Local-energy lower bounds in the triplet M = 0⁺ sector of charges −1, −1, +2 with masses 1, 1, 3 in a plane

Particles 1, 2 and 3 have charges −1, −1, +2 and masses 1, 1, 3, and move in a continuous plane, with 1/r potentials. The first two are identical, with spin ½. With ħ = 1,
H = p₁²/2 + p₂²/2 + p₃²/6 − 2/r₁ − 2/r₂ + 1/r₁₂,
where r₁ and r₂ are measured from particle 3 and p₃ = −p₁ − p₂.
The triplet M = 0⁺ sector has angular momentum 0, even parity under reflection and antisymmetry in the positions of 1 and 2. Its continuum starts at E∞ = −6, the 1s energy of the pair (1, 3), whose reduced mass is 0.75. Bound the bottom E₁ of its spectrum from below without knowing any higher level, with gaps relative to the binding energy B = E∞ − E₁.

Bounds and the final range are rounded outwards (lower ends down, upper ends up). Gaps come from the printed numbers.

Barta's inequality. Exchange symmetry forces a node on r₁ = r₂. Take φ = N exp(−S) with N = (r₂² − r₁²), which needn't be normalizable. Writing ψ = φf gives ⟨H⟩ = ∫ |φ|² Σᵢ|∇ᵢf|²/(2mᵢ) + ⟨Hφ/φ⟩, so E₁ is at least the infimum of the local energy Hφ/φ = V + Σᵢ(ΔᵢS − |∇ᵢS|² + 2∇ᵢS·∇ᵢN/N)/(2mᵢ), as the kinetic energy annihilates N. The poles of the potential V cancel if S's slope in each distance is exactly that pair's reduced mass times its attraction, divided by ½ (in a plane) plus the order of N's zero where that pair meets, here 0.75 × 2/0.5 and −0.5 × 1/1.5. That gives S₀ = 3r₁ + 3r₂ − (1/3)r₁₂ and, with θᵢ the angle at particle i,
Hφ/φ = −109/9 + cos θ₁ + cos θ₂ − 3 cos θ₃ + (8 + 2 cos θ₃)/(r₁ + r₂),
whose last term is positive and vanishes far out. The rest is least on a straight line, since a stationary triangle would need all three cosines' coefficients to share a strict sign. With particle 1, 2 or 3 in the middle it is −136/9, −136/9 or −64/9, so E₁ ≥ −136/9. Dropping the repulsion and p₃² gives −80/9, which is better. From above, 142 Hylleraas terms give E₁ ≤ −6.22586, which sets the scale B ≈ 0.2259.

Cubic corrections. Take S = S₀ + P/(ℓ² + r₁² + r₂²) with ℓ = 3, where the cubic P leaves those slopes unchanged wherever two particles meet. Hφ/φ is concave in P, so the best P solves a convex problem. Its terms were dropped one at a time, always the one least missed on a sample of triangles. The table admits them in the reverse order, and gives the best bound so far:
term added | E₁ ≥ | gap/B
(r₁³ + r₂³) | −10.93 | 21
(r₁ + r₂)(r₁r₂ − r₁₂²) | −8.65 | 11
r₁₂³ | −7.91 | 7.5
r₁₂² | −7.63 | 6.2
(r₁² + r₂²) | −7.63 | 6.2
[r₁r₂(r₁ + r₂ − r₁₂) + r₁₂(r₁² + r₂²)/2] | −7.58 | 6.0
With all the terms, ℓ = 0.2 gives −8.93, ℓ = 0.5 gives −8.47 and ℓ = 1 gives −8.02.

Certificates. Clearing denominators turns Hφ/φ − E into a polynomial of degree 12, and its Bernstein coefficients are checked to be nonnegative on boxes of size and shape that cover all triangles, however large. With P's coefficients rounded, which can cost a little,
P = −2.5(r₁³ + r₂³) proves E₁ ≥ −10.93;
P = −1.7(r₁³ + r₂³) − 0.25(r₁ + r₂)(r₁r₂ − r₁₂²) proves E₁ ≥ −8.66;
P = 0.35r₁₂² − 2.4(r₁³ + r₂³) − 0.45r₁₂³ − 0.74(r₁ + r₂)(r₁r₂ − r₁₂²) proves E₁ ≥ −7.65. On a few triangles, the local energy of S₀ compares as follows with that for the last P, whose three parts use the unrounded slopes:
r₁, r₂, r₁₂ | Hφ/φ for S₀ | S's three slopes | V | terms linear in S | quadratic term | Hφ/φ
1, 2, 1 | −11.8 | 2.36, 1.22, −0.0626 | −2.00 | 1.67 | −5.74 | −6.07
1, 2, 3 | −5.1 | 2.69, 1.46, −0.0998 | −2.7 | 0.4 | −4.5 | −6.8
1, 5, 4 | −13.4 | 2.84, 0.222, 0.144 | −2.15 | 1.93 | −5.28 | −5.50
3, 4, 5 | −9.6 | 1.80, 0.812, 0.300 | −1.0 | −0.8 | −3.2 | −5.0
4, 5, 1 | −14.0 | 1.61, 0.907, −0.0799 | 0.1 | −0.2 | −2.8 | −2.9
6, 8, 10 | −10.1 | 1.85, 0.742, 0.393 | −0.5 | −0.5 | −3.5 | −4.5

What holds the cubic bound down at ℓ = 3. The dual optimum (uncertified) is a distribution over the triangles where Hφ/φ is least, here with r₁ ≤ r₂. Each row merges nearby triangles and shows the heaviest:
weight | r₁, r₂, r₁₂
45% | infinitely large, as ≈ 0 : 1.00 : 1.00 (flat)
40% | 4.7, 16.2, 20.9 (flat)
15% | 0.19, 1.57, 1.38 (flat)
< 1% | all others

Higher degrees. Take S = S₀ + P/(ℓ² + r₁² + r₂²)ⁿ, with P of degree 2n + 1 and ℓ from a coarse scan:
n | coefficients | ℓ | E₁ ≥ | gap/B | seconds
1 | 6 | 3 | −7.58 | 6.0 | 0.5
2 | 23 | 4 | −6.3088 | 0.37 | 2
3 | 55 | 3 | −6.2415 | 0.069 | 9
4 | 106 | 2 | −6.22991 | 0.018 | 70
So −6.22991 ≤ E₁ ≤ −6.22586. The binding energy lies between 0.22586 and 0.22991.